Five strictly correlated electrons in a row of four Gaussian dots

On a continuous line, the density ρ is a sum of normalized peaks, with weights 1.9 for exp(−0.25x²), 1 for exp(−0.5(x − 4)²), 1 for exp(−0.25(x − 7)²) and 1.1 for exp(−(x − 10)²). Pairs at distance d repel with w = exp(−d/4). V is the least mean repulsion of any plan, a joint distribution of the five positions with density ρ.

Bounds on the repulsion are rounded outwards (lower ones down, upper ones up), but the terms of a sum to the nearest. Gaps come from the printed numbers.

Let N(x) be the mean number to the left of x. For falling, convex w, Seidl's plan is optimal (Colombo, De Pascale and Di Marino): draw t uniformly from (0, 1), and put the electrons where N(x) = t, t + 1, t + 2, t + 3 and t + 4. It keeps the count in every interval as steady as whole numbers allow. Here the electrons' territories meet at x = 0.09, 2.90, 5.58 and 9.24.

To bound its energy, cut t into K equal slices. Since w is convex, a pair's mean repulsion in a slice is at least w at its mean distance (Jensen), and at most the chord of w there, drawn across all distances that the positions' ranges allow (w at the least, if they are unbounded). For K = 5, with the chords from unrounded positions:
t | ranges of the positions | mean positions | repulsion ≥ | ≤
0 to 0.2 | −∞ to −1.77, 0.09 to 0.47, 2.90 to 3.49, 5.58 to 6.30, 9.24 to 9.63 | −2.447, 0.282, 3.213, 5.939, 9.448 | 0.5055 + 0.2429 + 0.1229 + 0.0511 + 0.4806 + 0.2431 + 0.1011 + 0.5059 + 0.2104 + 0.4159 ≥ 2.879 | 3.138
0.2 to 0.4 | −1.77 to −1.14, 0.47 to 0.89, 3.49 to 3.97, 6.30 to 7.00, 9.63 to 9.95 | −1.4303, 0.6796, 3.7371, 6.6551, 9.7930 | 0.59009 + 0.27476 + 0.13248 + 0.06046 + 0.46562 + 0.22450 + 0.10245 + 0.48215 + 0.22003 + 0.45636 ≥ 3.008 | 3.035
0.4 to 0.6 | −1.14 to −0.68, 0.89 to 1.40, 3.97 to 4.43, 7.00 to 7.74, 9.95 to 10.26 | −0.900, 1.138, 4.200, 7.363, 10.105 | 0.6008 + 0.2794 + 0.1267 + 0.0638 + 0.4651 + 0.2109 + 0.1063 + 0.4535 + 0.2285 + 0.5038 ≥ 3.038 | 3.064
0.6 to 0.8 | −0.68 to −0.28, 1.40 to 2.11, 4.43 to 4.94, 7.74 to 8.61, 10.26 to 10.65 | −0.477, 1.735, 4.680, 8.169, 10.448 | 0.5752 + 0.2755 + 0.1152 + 0.0651 + 0.4789 + 0.2002 + 0.1132 + 0.4180 + 0.2365 + 0.5657 ≥ 3.043 | 3.078
0.8 to 1 | −0.28 to 0.09, 2.11 to 2.90, 4.94 to 5.58, 8.61 to 9.24, 10.65 to ∞ | −0.094, 2.517, 5.249, 8.960, 11.038 | 0.5206 + 0.2630 + 0.1040 + 0.0619 + 0.5051 + 0.1997 + 0.1188 + 0.3954 + 0.2352 + 0.5948 ≥ 2.998 | 3.212

Averaging over the slices, with the last upper bound standing for V in gap/V:
K | V ≥ | V ≤ | gap/V | time
1 | 2.98 | 4.95 | 66% | 0.02 s
2 | 2.99 | 3.54 | 18% | 0.03 s
5 | 2.9932 | 3.1054 | 3.7% | 0.05 s
20 | 2.9953 | 3.0083 | 0.43% | 0.2 s
100 | 2.99566 | 2.99714 | 0.049% | 1 s
500 | 2.995704 | 2.995916 | 0.0071% | 5 s

The dual certificate is the Kantorovich potential u, whose slope at x is the leftward force from the other electrons when one is at x. With u(−∞) = 0, uncertified and from unrounded positions:
x | ρ | N(x) | the others | u′ | u
−3 | 0.056 | 0.032 | 0.2, 3.0, 5.7, 9.3 | 0.21 | 0.85
−2 | 0.20 | 0.149 | 0.4, 3.4, 6.1, 9.5 | 0.25 | 1.08
−1 | 0.42 | 0.456 | 1.0, 4.1, 7.2, 10.0 | 0.27 | 1.35
0 | 0.54 | 0.950 | 2.7, 5.4, 9.1, 11.2 | 0.23 | 1.60
1 | 0.42 | 1.446 | −1.0, 4.1, 7.2, 10.0 | 0.04 | 1.68
2 | 0.25 | 1.774 | −0.3, 4.9, 8.5, 10.6 | 0.06 | 1.73
3 | 0.30 | 2.029 | −3.1, 0.1, 5.7, 9.3 | 0.002 | 1.80
4 | 0.44 | 2.413 | −1.1, 0.9, 7.0, 10.0 | −0.01 | 1.79
5 | 0.35 | 2.820 | −0.2, 2.2, 8.7, 10.7 | −0.03 | 1.77
6 | 0.27 | 3.117 | −2.2, 0.3, 3.3, 9.5 | −0.11 | 1.70
7 | 0.29 | 3.399 | −1.1, 0.9, 4.0, 9.9 | −0.08 | 1.60
8 | 0.23 | 3.663 | −0.5, 1.6, 4.6, 10.4 | −0.05 | 1.53
9 | 0.33 | 3.908 | −0.1, 2.6, 5.3, 11.0 | −0.02 | 1.50
10 | 0.65 | 4.433 | −1.1, 1.0, 4.0, 7.1 | −0.22 | 1.34
11 | 0.23 | 4.911 | −0.1, 2.6, 5.3, 9.0 | −0.26 | 1.09

Moving the peaks, with their shapes fixed (K = 200):
centres | V ≥ | V ≤
0, 2, 3.5, 5 | 4.8703 | 4.8715
0, 3, 5.25, 7.5 | 3.79924 | 3.80003
0, 6, 10.5, 15 | 1.97314 | 1.97366
0, 8, 14, 20 | 1.41203 | 1.41254